The order of the low levels of two electrons on charges 1/2, 1, 1, 1 and 1 (centred square, R = 2 bohr)

Two electrons move in the continuum around fixed point charges: X(2), X(3), X(4) and X(5) go round a square, at a distance R from X(1) at its centre, where R = 2. In atomic units Ĥ = h₁ + h₂ + 1/r₁₂, with h = −∇²/2 − (1/2)/r_X(1) − 1/r_X(2) − 1/r_X(3) − 1/r_X(4) − 1/r_X(5). Energies omit the Coulomb energy among the centres, 4·(1/2)/2 + 4·1/2.828 + 2·1/4 ≈ 2.914. The point group is D4h, with X(1) at (0, 0, 0) and X(2) at (2.00, 0, 0) and the others placed by symmetry. Levels are numbered 1¹A₁g, 2¹A₁g, … in each sector. How much of their order can be proved?

Bounds are rounded outwards (lower ones down, upper ones up). Gaps come from the printed numbers.

The states of h below −0.471 are counted by the eigenvalues above 1 of its Birman–Schwinger kernel. Expanding that in 1425 Sturmians, with a bound on the rest, shows that eigenvalue number 29 is at most 0.979, so there are only 28: 5×a₁g + 5×eu + 2×b₁g + 3×a₂u + 2×b₂g + 2×eg + b₂u + b₁u. Gaussian orbitals |i⟩ approximate those, and 2×eu + 2×a₁g + b₂g + eg more allow for correlation. Bounds on their residuals prove h ≥ Σ eᵢ|i⟩⟨i| − 0.471(1 − P), where P projects on all 37. These are the main ones used below, with their radius about the centre of charge, their mean inverse distance from each kind of centre (which shows where they sit) and their e:

orbital | √⟨r²⟩ | ⟨1/r_X(1)⟩ | ⟨1/r_X(2)⟩ | e
1a₁g | 1.76 | 0.81 | 0.53 | −2.0260
1eu | 2.26 | 0.52 | 0.54 | −1.6465
1b₁g | 2.53 | 0.45 | 0.56 | −1.3649
1a₂u | 2.52 | 0.49 | 0.38 | −1.2204
2a₁g | 2.8 | 0.68 | 0.42 | −1.1483
1b₂g | 3.1 | 0.38 | 0.37 | −0.9929
1eg | 3.3 | 0.35 | 0.33 | −0.8925
3a₁g | 3.5 | 0.34 | 0.31 | −0.8880
2eu | 4.3 | 0.30 | 0.29 | −0.8068

Without repulsion a configuration has its bare energy, the sum of its e. A state with an electron outside P is only known to lie above −2.0260 − 0.471 = −2.4970, a ceiling on every bound from these orbitals. Bazley's projection restores part of the repulsion: by Cauchy–Schwarz, 1/r₁₂ is at least the operator that is (Q r₁₂ Q)⁻¹ on a set Q of configurations and 0 elsewhere, so that replacement lowers every level. Here Q holds all 1369 products, and the true Ĥ in the same space gives upper bounds (35 s). Each gap is relative to the level's distance below the one-electron ion at −2.026.

level | leading configuration (uncertified) | its bare energy | lower | upper | gap
1¹A₁g | (1a₁g)² 93% | −2.0260 − 2.0260 = −4.0520 | −3.574 | −3.560 | 0.91%
1³Eu | 1a₁g 1eu 98% | −2.0260 − 1.6465 = −3.6725 | −3.329 | −3.325 | 0.31%
1¹Eu | 1a₁g 1eu 91% | −2.0260 − 1.6465 = −3.6725 | −3.177 | −3.157 | 1.8%
1¹B₁g | 1a₁g 1b₁g 61% | −2.0260 − 1.3649 = −3.3909 | −3.074 | −3.067 | 0.67%
1³B₁g | 1a₁g 1b₁g 98% | −2.0260 − 1.3649 = −3.3909 | −3.032 | −3.018 | 1.4%
1¹B₂g | (1eu)² 91% | −1.6465 − 1.6465 = −3.2930 | −2.946 | −2.940 | 0.66%
1³A₂g | (1eu)² 98% | −1.6465 − 1.6465 = −3.2930 | −2.943 | −2.937 | 0.66%
1³A₂u | 1a₁g 1a₂u 96% | −2.0260 − 1.2204 = −3.2464 | −2.902 | −2.892 | 1.2%
2¹A₁g | (1eu)² 75% | −1.6465 − 1.6465 = −3.2930 | −2.866 | −2.844 | 2.7%
1¹A₂u | 1a₁g 1a₂u 90% | −2.0260 − 1.2204 = −3.2464 | −2.847 | −2.825 | 2.8%
1³A₁g | 1a₁g 2a₁g 94% | −2.0260 − 1.1483 = −3.1743 | −2.833 | −2.824 | 1.1%
2¹B₁g | (1eu)² 54% | −1.6465 − 1.6465 = −3.2930 | −2.762 | −2.716 | 6.7%
3¹A₁g | 1a₁g 2a₁g 68% | −2.0260 − 1.1483 = −3.1743 | −2.742 | −2.721 | 3.0%
2³Eu | 1eu 1b₁g 96% | −1.6465 − 1.3649 = −3.0114 | −2.717 | −2.708 | 1.3%
1³B₂g | 1a₁g 1b₂g 95% | −2.0260 − 0.9929 = −3.0189 | −2.705 | −2.698 | 1.0%
2¹B₂g | 1a₁g 1b₂g 83% | −2.0260 − 0.9929 = −3.0189 | −2.670 | −2.654 | 2.5%
1¹Eg | 1a₁g 1eg 75% | −2.0260 − 0.8925 = −2.9185 | −2.640 | −2.633 | 1.2%
2³A₁g | 1a₁g 3a₁g 93% | −2.0260 − 0.8880 = −2.9140 | −2.629 | −2.619 | 1.7%
1³Eg | 1a₁g 1eg 89% | −2.0260 − 0.8925 = −2.9185 | −2.628 | −2.620 | 1.3%
4¹A₁g | 1a₁g 3a₁g 82% | −2.0260 − 0.8880 = −2.9140 | −2.619 | −2.604 | 2.6%
2¹Eu | 1a₁g 2eu 59% | −2.0260 − 0.8068 = −2.8328 | −2.609 | −2.602 | 1.2%
3³Eu | 1a₁g 2eu 93% | −2.0260 − 0.8068 = −2.8328 | −2.589 | −2.584 | 0.90%

The same calculation puts every other level at −2.547 or above, so exactly 9·1 + 3·2 + 6·3 + 4·6 = 57 states lie lower, counting each level's spin and spatial degeneracy. The proved order is 1¹A₁g < 1³Eu < 1¹Eu < 1¹B₁g < 1³B₁g < {1¹B₂g, 1³A₂g} < 1³A₂u < {2¹A₁g, 1¹A₂u, 1³A₁g} < {2¹B₁g, 3¹A₁g, 2³Eu} < 1³B₂g < 2¹B₂g < 1¹Eg < {2³A₁g, 1³Eg, 4¹A₁g, 2¹Eu} < 3³Eu, with chains of overlapping enclosures in braces. Within braces, 2¹A₁g lies below 1³A₁g; 3¹A₁g lies below 2³Eu; 2³A₁g lies below 2¹Eu; 1³Eg lies below 4¹A₁g and 2¹Eu. Repulsion puts 1³A₁g below 2¹B₁g, although 1a₁g 2a₁g starts 0.1187 above (1eu)².

Separate Temple–Lehmann bounds with correlated Gaussians narrow 1¹A₁g to [−3.5626095, −3.5625977], 1³Eu to [−3.3254296, −3.3253781] and 1¹Eu to [−3.161472, −3.161350].

Where one configuration makes up at least half of both a triplet and a singlet of the same symmetry, the best of these enclosures test Hund's rule. The means are those of the pure configuration in each spin:

configuration | levels | ⟨r₁₂⟩ | ⟨1/r₁₂⟩ | singlet − triplet | lower level
1a₁g 1eu | 1³Eu, 1¹Eu | 3.11, 2.19 | 0.363, 0.595 | [0.1639061, 0.1640796] | triplet
1a₁g 1b₁g | 1³B₁g, 1¹B₁g | 2.93, 2.79 | 0.385, 0.497 | [−0.056, −0.035] | singlet
1a₁g 1a₂u | 1³A₂u, 1¹A₂u | 3.07, 2.66 | 0.375, 0.479 | [0.045, 0.077] | triplet
1a₁g 2a₁g | 1³A₁g, 3¹A₁g | 3.09, 2.90 | 0.375, 0.522 | [0.082, 0.112] | triplet
1a₁g 1b₂g | 1³B₂g, 2¹B₂g | 3.36, 3.30 | 0.345, 0.392 | [0.028, 0.051] | triplet
1a₁g 3a₁g | 2³A₁g, 4¹A₁g | 3.70, 3.67 | 0.310, 0.335 | [0.000, 0.025] | undecided
1a₁g 1eg | 1³Eg, 1¹Eg | 3.55, 3.51 | 0.326, 0.354 | [−0.020, −0.005] | singlet
1a₁g 2eu | 3³Eu, 2¹Eu | 4.39, 4.37 | 0.269, 0.299 | [−0.025, −0.013] | singlet